Density-matrix bounds for cyanamide (H₂NCN) along its umbrella motion at N1, (4e, 4o)

The model geometry is Cs, with these bond lengths in Å: C–N1 1.33; C–N2 1.16; N1–H1, N1–H2 1.01. Angles: N1–C–N2 180°, H1–N1–C 118°, H1–N1–H2 116°. The three bonds of N1 make equal angles θ with a plane through it, and are tilted rigidly, at fixed azimuths, to θ = 0°, 10°, 15°, 20°, 25°, 30° and 40°. At each point H is the Coulomb Hamiltonian of 4 electrons in the 4 natural orbitals of a ¹A′ CASSCF/cc-pVDZ solution, with 9 inner orbitals (8 a′, 1 a″) kept full. This finite model is defined by its integrals in double precision, and its lower bounds say nothing about the continuum.

Orbitals at 10° (Cs labels; main atomic weights):
1 (a′): π(C–N2); N2 2p 59%, C 2p 37%
2 (a″): π(C–N2); N2 2p 52%, C 2p 47%
3 (a″): π*(C–N2); C 2p 49%, N2 2p 48%
4 (a′): π*(C–N2); C 2p 52%, N2 2p 40%

E(θ) is H's lowest singlet eigenvalue, in millihartree (mEh) from −147.922 hartree. The correlation energy will mean its depth below the restricted Hartree–Fock solution of H that is reached from Φ, the closed-shell determinant of these orbitals with most weight in that state. How do the lower bounds hold up along this path, and do MP2 or coupled cluster fall below them?

Energy bounds are rounded outwards (lower ones down, upper ones up), and MP2, CCSD and CCSD(T) energies towards E. The bounds' gaps, and the percentages that follow, come from the printed numbers.

⟨H⟩ is linear in the one- and two-electron density matrices (the moments), so its minimum under conditions that every state obeys is a lower bound, here certified in interval arithmetic. The minimizing moments are called the optimum. With annihilators a, occupations n = a†a and their total N, ⟨B†B⟩ ≥ 0 for any linear combination B of monomials aa (D), a†a† (Q) or a†a (G). For aaa (T1) or a†aa (T2), the three-electron terms cancel in ⟨B†B + BB†⟩ ≥ 0. The moments are spin-invariant, and obey the sum rules ⟨X(N − 4)⟩ = ⟨XS_z⟩ = 0 for X = 1 or a†a.

Full CI gives the trial state Ψ (¹A′), which is numerically exact, so the gaps below are the lower bounds' own slack.
θ | natural occupations | weight of Φ | correlation energy | E ≤
0° | 1.95 1.94 0.06 0.05 | 0.94 | 77.6 | −75.857
10° | 1.95 1.94 0.06 0.05 | 0.94 | 78.0 | −77.938
15° | 1.94 1.94 0.06 0.06 | 0.94 | 78.4 | −79.123
20° | 1.94 1.94 0.06 0.06 | 0.94 | 78.7 | −78.396
25° | 1.94 1.94 0.06 0.06 | 0.94 | 78.9 | −73.812
30° | 1.94 1.94 0.06 0.06 | 0.94 | 78.8 | −63.283
40° | 1.94 1.94 0.06 0.06 | 0.94 | 78.1 | −15.636

Lower bounds, with each gap as a share of the correlation energy:
θ | DQ | DQG | DQG+T1 | DQG+T1+T2
0° | −287 (272%) | −78.26 (3.1%) | −77.610 (2.3%) | −76.515 (0.85%)
10° | −290 (272%) | −80.35 (3.1%) | −79.704 (2.3%) | −78.608 (0.86%)
15° | −292 (272%) | −81.55 (3.1%) | −80.903 (2.3%) | −79.806 (0.87%)
20° | −292 (271%) | −80.83 (3.1%) | −80.188 (2.3%) | −79.090 (0.88%)
25° | −288 (271%) | −76.25 (3.1%) | −75.611 (2.3%) | −74.514 (0.89%)
30° | −277 (271%) | −65.71 (3.1%) | −65.082 (2.3%) | −63.988 (0.89%)
40° | −227 (271%) | −18.01 (3.0%) | −17.405 (2.3%) | −16.330 (0.89%)
mean seconds | 0.03 | 0.07 | 0.08 | 0.2

Next is the DQG optimum, uncertified. An eigenvalue is the least value of a condition's mean square over B with coefficients of norm 1 (– if above −10⁻⁵).
θ | DQG gap | largest difference from Ψ's occupations | T1 eigenvalue | T2 eigenvalue | gap closed by T1
0° | 2.403 | 0.0050 | −0.0014 | −0.0026 | 27%
10° | 2.412 | 0.0050 | −0.0013 | −0.0026 | 27%
15° | 2.427 | 0.0050 | −0.0013 | −0.0025 | 27%
20° | 2.434 | 0.0049 | −0.0012 | −0.0024 | 26%
25° | 2.438 | 0.0049 | −0.0011 | −0.0023 | 26%
30° | 2.427 | 0.0048 | −0.0011 | −0.0022 | 26%
40° | 2.374 | 0.0046 | −0.0010 | −0.0020 | 25%

At 10°, Ψ has the leading weights |2200⟩ 0.944, |1111⟩ 0.022, |2020⟩ 0.018 (digits are occupations of that point's natural orbitals, in order). The DQG optimum violates T1, for example on orbitals 1, 2 [π(C–N2)] and 3, 4 [π*(C–N2)]. Take B₁ = a₃↓a₃↑a₁↑ and B₂ = a₄↑a₃↑a₂↓ (braces are anticommutators).
rounded mean of | Ψ | DQG
{B₁†, B₁} = n₁↑n₃↑n₃↓ + (1−n₁↑)(1−n₃↑)(1−n₃↓) = 1 − n₁↑ − n₃↑ − n₃↓ + n₁↑n₃↑ + n₁↑n₃↓ + n₃↑n₃↓ | 0.0326 | 0.0364
{B₂†, B₂} = n₂↓n₃↑n₄↑ + (1−n₂↓)(1−n₃↑)(1−n₄↑) | 0.0065 | 0.0061
{B₁†, B₂} = [n₃↑ + (1−n₃↑)]a†₁↑a†₃↓a₄↑a₂↓ = a†₁↑a†₃↓a₄↑a₂↓ | −0.0145 | −0.0160
In the last column the cross term's size exceeds the Cauchy–Schwarz limit √(0.0364×0.0061) = 0.0149. For B = B₁ + 2B₂, ⟨B†B + BB†⟩ = 0.0364 + 4×0.0061 − 4×0.0160 = −0.0032, against 0.0006 in Ψ. Alone, this 2×2 block gives E ≥ −80.00, closing 15% of the gap.

That optimum also violates T2, for example on orbitals 1, 2 [π(C–N2)] and 3, 4 [π*(C–N2)]. Take B₁ = a†₁↓a₂↓a₂↑ and B₂ = a†₄↓a₃↑a₂↓.
rounded mean of | Ψ | DQG
{B₁†, B₁} = (1−n₁↓)n₂↑n₂↓ + n₁↓(1−n₂↑)(1−n₂↓) = n₁↓ − n₁↓n₂↑ − n₁↓n₂↓ + n₂↑n₂↓ | 0.0332 | 0.0366
{B₂†, B₂} = n₂↓n₃↑(1−n₄↓) + (1−n₂↓)(1−n₃↑)n₄↓ | 0.0071 | 0.0060
{B₁†, B₂} = −[n₂↓ + (1−n₂↓)]a†₂↑a†₄↓a₃↑a₁↓ = −a†₂↑a†₄↓a₃↑a₁↓ | 0.0145 | 0.0160
In the last column the cross term's size exceeds the Cauchy–Schwarz limit √(0.0366×0.0060) = 0.0148. For B = B₁ − 2B₂, ⟨B†B + BB†⟩ = 0.0366 + 4×0.0060 − 4×0.0160 = −0.0034, against 0.0036 in Ψ. Alone, this 2×2 block gives E ≥ −80.28, closing 2.9% of the gap.

At 25°, where the DQG gap is largest in mEh, Ψ has the leading weights |2200⟩ 0.943, |1111⟩ 0.022, |2020⟩ 0.017. The DQG optimum violates T1, for example on orbitals 1, 2 [π(C–N2)] and 3, 4 [π*(C–N2)]. Take B₁ = a₃↓a₃↑a₁↑ and B₂ = a₄↑a₃↑a₂↓.
rounded mean of | Ψ | DQG
{B₁†, B₁} = n₁↑n₃↑n₃↓ + (1−n₁↑)(1−n₃↑)(1−n₃↓) = 1 − n₁↑ − n₃↑ − n₃↓ + n₁↑n₃↑ + n₁↑n₃↓ + n₃↑n₃↓ | 0.0328 | 0.0366
{B₂†, B₂} = n₂↓n₃↑n₄↑ + (1−n₂↓)(1−n₃↑)(1−n₄↑) | 0.0065 | 0.0062
{B₁†, B₂} = [n₃↑ + (1−n₃↑)]a†₁↑a†₃↓a₄↑a₂↓ = a†₁↑a†₃↓a₄↑a₂↓ | −0.0146 | −0.0160
In the last column the cross term's size exceeds the Cauchy–Schwarz limit √(0.0366×0.0062) = 0.0151. For B = B₁ + 2B₂, ⟨B†B + BB†⟩ = 0.0366 + 4×0.0062 − 4×0.0160 = −0.0026, against 0.0004 in Ψ. Alone, this 2×2 block gives E ≥ −75.90, closing 14% of the gap.

That optimum also violates T2, for example on orbitals 1, 2 [π(C–N2)] and 3, 4 [π*(C–N2)]. Take B₁ = a†₁↓a₂↓a₂↑ and B₂ = a†₄↓a₃↑a₂↓.
rounded mean of | Ψ | DQG
{B₁†, B₁} = (1−n₁↓)n₂↑n₂↓ + n₁↓(1−n₂↑)(1−n₂↓) = n₁↓ − n₁↓n₂↑ − n₁↓n₂↓ + n₂↑n₂↓ | 0.0334 | 0.0367
{B₂†, B₂} = n₂↓n₃↑(1−n₄↓) + (1−n₂↓)(1−n₃↑)n₄↓ | 0.0071 | 0.0061
{B₁†, B₂} = −[n₂↓ + (1−n₂↓)]a†₂↑a†₄↓a₃↑a₁↓ = −a†₂↑a†₄↓a₃↑a₁↓ | 0.0146 | 0.0160
In the last column the cross term's size exceeds the Cauchy–Schwarz limit √(0.0367×0.0061) = 0.0150. For B = B₁ − 2B₂, ⟨B†B + BB†⟩ = 0.0367 + 4×0.0061 − 4×0.0160 = −0.0029, against 0.0034 in Ψ. Alone, this 2×2 block gives E ≥ −76.18, closing 2.9% of the gap.

At 40°, Ψ has the leading weights |2200⟩ 0.944, |1111⟩ 0.022, |2020⟩ 0.016. The DQG optimum violates T1, for example on orbitals 1, 2 [π(C–N2)] and 3, 4 [π*(C–N2)]. Take B₁ = a₃↓a₃↑a₁↑ and B₂ = a₄↑a₃↑a₂↓.
rounded mean of | Ψ | DQG
{B₁†, B₁} = n₁↑n₃↑n₃↓ + (1−n₁↑)(1−n₃↑)(1−n₃↓) = 1 − n₁↑ − n₃↑ − n₃↓ + n₁↑n₃↑ + n₁↑n₃↓ + n₃↑n₃↓ | 0.0321 | 0.0358
{B₂†, B₂} = n₂↓n₃↑n₄↑ + (1−n₂↓)(1−n₃↑)(1−n₄↑) | 0.0065 | 0.0062
{B₁†, B₂} = [n₃↑ + (1−n₃↑)]a†₁↑a†₃↓a₄↑a₂↓ = a†₁↑a†₃↓a₄↑a₂↓ | −0.0144 | −0.0158
In the last column the cross term's size exceeds the Cauchy–Schwarz limit √(0.0358×0.0062) = 0.0149. For B = B₁ + 2B₂, ⟨B†B + BB†⟩ = 0.0358 + 4×0.0062 − 4×0.0158 = −0.0026, against 0.0005 in Ψ. Alone, this 2×2 block, the better of two tried, gives E ≥ −17.69, closing 13% of the gap.

MP2, CCSD (iterated from the CISD amplitudes) and CCSD(T) are floating-point values for the same H, on the restricted Hartree–Fock solution that Φ relaxes to.
θ | HOMO–LUMO gap (hartree) | MP2 | CCSD | CCSD(T)
0° | 0.79 | −63.5 | −75.04 | −75.11
10° | 0.80 | −65.6 | −77.12 | −77.18
15° | 0.80 | −66.8 | −78.30 | −78.36
20° | 0.80 | −66.1 | −77.58 | −77.63
25° | 0.81 | −61.6 | −73.00 | −73.04
30° | 0.82 | −51.1 | −62.48 | −62.51
40° | 0.83 | −3.7 | −14.86 | −14.89
All the values shown lie above the upper bounds, and so above E.

One point's lower bound and another's upper bound enclose E(0°) − E(15°), which the trial energies put at 3.266.
conditions | at least | at most | width over that
DQG | −78.26 − (−79.123) = 0.863 | −75.857 − (−81.55) = 5.693 | 148%
DQG+T1 | −77.610 − (−79.123) = 1.513 | −75.857 − (−80.903) = 5.046 | 108%
DQG+T1+T2 | −76.515 − (−79.123) = 2.608 | −75.857 − (−79.806) = 3.949 | 41%
DQG+T1+T2 proves that 15° is the lowest of these points in this orbital space, whereas DQG+T1 cannot rule out 10° or 20°.